Completing the square for a three-term power-law potential in three dimensions

(a) A particle in three dimensions has H = −∇² + V with V = 9r³ − 2r² − 4/r (ħ²/2m = 1). E₀ is its lowest energy with angular momentum ℓ = 1. Bound E₀ from below by factorizing H, and from above by a trial state.
(b) As in (a), with V = 9r³ − 2r² − 6/r.
(c) As in (a), with V = 9r³ − 2r² − 16/r.

Bounds are rounded outwards (lower ones down, upper ones up). Gaps, and the percentages by which bounds miss, come from the rounded numbers as printed.

(a) Writing ψ = rYf(r), with Y a spherical harmonic, makes f a radial function in 5 dimensions, with ∇²f = f″ + 4f′/r and weight r⁴.

For real W(r), integrating ‖f′ + Wf‖² by parts gives H = A†A + U, with A = d/dr + W and U = V + div W − W², where div W = W′ + 4W/r (it is enough to treat f that vanish near r = 0). As A†A ≥ 0, E₀ ≥ inf U, and a number lies under U if the difference can be written with no negative term.

With W = a, U = 9r³ − 2r² − a² + (4a − 4)/r, and inf U is largest near a = 2.68. For W = 3,
  div W = 12/r and W² = 9
  U = 9r³ − 2r² − 9 + 8/r
  r(U − 17/4) = 9r⁴ − 2r³ − 53r/4 + 8 = (r − 3/4)²(9r² + 23r/2 + 67/16) + 8(r − 215/256)² + 15/8192 ≥ 0
so E₀ ≥ 17/4 = 4.25.

With W = br + a/r, U = 9r³ − (b² + 2)r² + 5b − 2ab − 4/r + (3a − a²)/r², and inf U is largest near a = 0.187 and b = 3.45. For W = 17r/5 + 1/(5r),
  div W = 17 + 3/(5r²) and W² = 289r²/25 + 34/25 + 1/(25r²)
  U = 9r³ − 339r²/25 + 391/25 − 4/r + 14/(25r²)
  r²(U − 2971/400) = 9r⁵ − 339r⁴/25 + 657r²/80 − 4r + 14/25 = (r − 5/6)²[(r − 1/3)²(9r + 969/140) + (363/700)(r − 5/22)²] + 317/43200 ≥ 0
so E₀ ≥ 2971/400 > 7.427.

Upper bound. The mean energy of any trial state is at least E₀. The state f = e^(−a²r²/2) has ⟨rⁿ⁺²⟩/⟨rⁿ⟩ = (n + 5)/(2a²) and ⟨r⟩ = 8/(3√π·a), and kinetic energy 5a²/2. So ⟨H⟩ = 5a²/2 + 72/(√π·a³) − 5/a² − 16a/(3√π), which has a minimum near a = 1.97, and a = 39/20 gives E₀ ≤ 1521/160 + 64000/(6591√π) − 2000/1521 − 52/(5√π) < 7.803.

So 7.427 ≤ E₀ ≤ 7.803, a gap of 3.9% of the kinetic energy (9.71). Numerically (uncertified) E₀ ≈ 7.7800. On the same scale the lower bounds 4.250 and 7.427 miss it by 36% and 3.6%, and the upper by 0.24%. In the numerical state, and for the last W, ⟨A†A⟩ makes up 9% of E₀ − 2971/400 and ⟨U − 2971/400⟩ the other 91%.

(b) With W = a, U = 9r³ − 2r² − a² + (4a − 6)/r, and inf U is largest near a = 2.83. For W = 3,
  div W = 12/r and W² = 9
  U = 9r³ − 2r² − 9 + 6/r
  r(U − 13/8) = 9r⁴ − 2r³ − 85r/8 + 6 = (r − 3/4)²(9r² + 23r/2 + 311/144) + (361/36)(r − 105/152)² ≥ 0
so E₀ ≥ 13/8 > 1.62.

With W = br + a/r, U = 9r³ − (b² + 2)r² + 5b − 2ab − 6/r + (3a − a²)/r², and inf U is largest near a = 0.351 and b = 3.59. For W = 179r/50 + 9/(25r),
  div W = 179/10 + 27/(25r²) and W² = 32041r²/2500 + 1611/625 + 81/(625r²)
  U = 9r³ − 37041r²/2500 + 19153/1250 − 6/r + 594/(625r²)
  r²(U − 219/50) = 9r⁵ − 37041r⁴/2500 + 6839r²/625 − 6r + 594/625 = (r − 9/10)²[9r(r − 1/3)² + (2523/352)(r − 176/435)² + 47517r²/220000] + 3r³/6250 + 6263r²/750000 ≥ 0
so E₀ ≥ 219/50 = 4.38.

Upper bound. The state f = e^(−a²r²/2) has ⟨rⁿ⁺²⟩/⟨rⁿ⟩ = (n + 5)/(2a²) and ⟨r⟩ = 8/(3√π·a), and kinetic energy 5a²/2. So ⟨H⟩ = 5a²/2 + 72/(√π·a³) − 5/a² − 8a/√π, which has a minimum near a = 2.05, and a = 2 gives E₀ ≤ 10 + 9/√π − 5/4 − 16/√π = 35/4 − 7/√π < 4.81.

So 4.38 ≤ E₀ ≤ 4.81, a gap of 4.0% of the kinetic energy (10.7). Numerically (uncertified) E₀ ≈ 4.706. On the same scale the lower bounds 1.62 and 4.38 miss it by 29% and 3.0%, and the upper by 0.97%. In the numerical state, and for the last W, ⟨A†A⟩ makes up 7% of E₀ − 219/50 and ⟨U − 219/50⟩ the other 93%.

(c) With W = a, U = 9r³ − 2r² − a² + (4a − 16)/r, and inf U is largest near a = 4.23. For W = 13/3,
  div W = 52/(3r) and W² = 169/9
  U = 9r³ − 2r² − 169/9 + 4/(3r)
  r(U + 31/2) = 9r⁴ − 2r³ − 59r/18 + 4/3 = (r − 1/2)²(9r² + 7r + 71/36) + (25/9)(r − 11/20)² ≥ 0
so E₀ ≥ −31/2 = −15.5.

With W = br + a, U = 9r³ − (b² + 2)r² − 2abr + 5b − a² + (4a − 16)/r, and inf U is largest near a = 4.00 and b = 0.725. For W = 2r/3 + 4,
  div W = 10/3 + 16/r and W² = 4r²/9 + 16r/3 + 16
  U = 9r³ − 22r²/9 − 16r/3 − 38/3
  U + 119/8 = 9r³ − 22r²/9 − 16r/3 + 53/24 = 9r(r − 1/2)² + (59/9)(r − 273/472)² + 173/11328 ≥ 0
so E₀ ≥ −119/8 = −14.875.

With W = kr + b + a/r, U = 9r³ − (k² + 2)r² − 2bkr − 2ak − b² + 5k + (−2ab + 4b − 16)/r + (3a − a²)/r², and inf U is largest near a = 0.0917, b = 3.43 and k = 1.56. For W = 8r/5 + 17/5 + 1/(10r),
  div W = 8 + 68/(5r) + 3/(10r²) and W² = 64r²/25 + 272r/25 + 297/25 + 17/(25r) + 1/(100r²)
  U = 9r³ − 114r²/25 − 272r/25 − 97/25 − 77/(25r) + 29/(100r²)
  r²(U + 579/40) = 9r⁵ − 114r⁴/25 − 272r³/25 + 2119r²/200 − 77r/25 + 29/100 = (r − 2/3)²[(r − 1/4)²(9r + 7029/800) + (2523/800)(r − 21/116)²] + r³/80 + 7r²/1200 ≥ 0
so E₀ ≥ −579/40 = −14.475.

Upper bound. The state f = e^(−ar) has ⟨rⁿ⁺¹⟩/⟨rⁿ⟩ = (n + 5)/(2a), and kinetic energy a². So ⟨H⟩ = a² + 945/(4a³) − 15/a² − 8a, which has a minimum near a = 4.62, and a = 9/2 gives E₀ ≤ 81/4 + 70/27 − 20/27 − 36 = −1501/108 < −13.898.

A more flexible state does better. Take f = (1 + 4r)φ with φ = e^(−6r), so that f′/φ = −24r − 2. Averaging over the normalized φ², ⟨rⁿ⁺¹⟩/⟨rⁿ⟩ = (n + 5)/12, so ⟨1/r⟩ = 3, ⟨r⟩ = 5/12, ⟨r²⟩ = 5/24, ⟨r³⟩ = 35/288, ⟨r⁴⟩ = 35/432 and ⟨r⁵⟩ = 35/576. Then
  norm = ⟨16r² + 8r + 1⟩ = 10/3 + 10/3 + 1 = 23/3
  kinetic = ⟨576r² + 96r + 4⟩ = 120 + 40 + 4 = 164
  potential = ⟨144r⁵ + 40r⁴ − 7r³ − 2r² − 256r − 128 − 16/r⟩ = 35/4 + 175/54 − 245/288 − 5/12 − 320/3 − 128 − 48 = −234959/864
and E₀ ≤ (164 − 234959/864)/(23/3) = −93263/6624 < −14.079.

So −14.475 ≤ E₀ ≤ −14.079, a gap of 1.9% of the kinetic energy (20.6). Numerically (uncertified) E₀ ≈ −14.1462. On the same scale the lower bounds −15.500, −14.875 and −14.475 miss it by 6.6%, 3.5% and 1.6%, and the upper bounds −13.898 and −14.079 by 1.2% and 0.33%. In the numerical state, and for the last W, ⟨A†A⟩ makes up 6% of E₀ + 579/40 and ⟨U + 579/40⟩ the other 94%.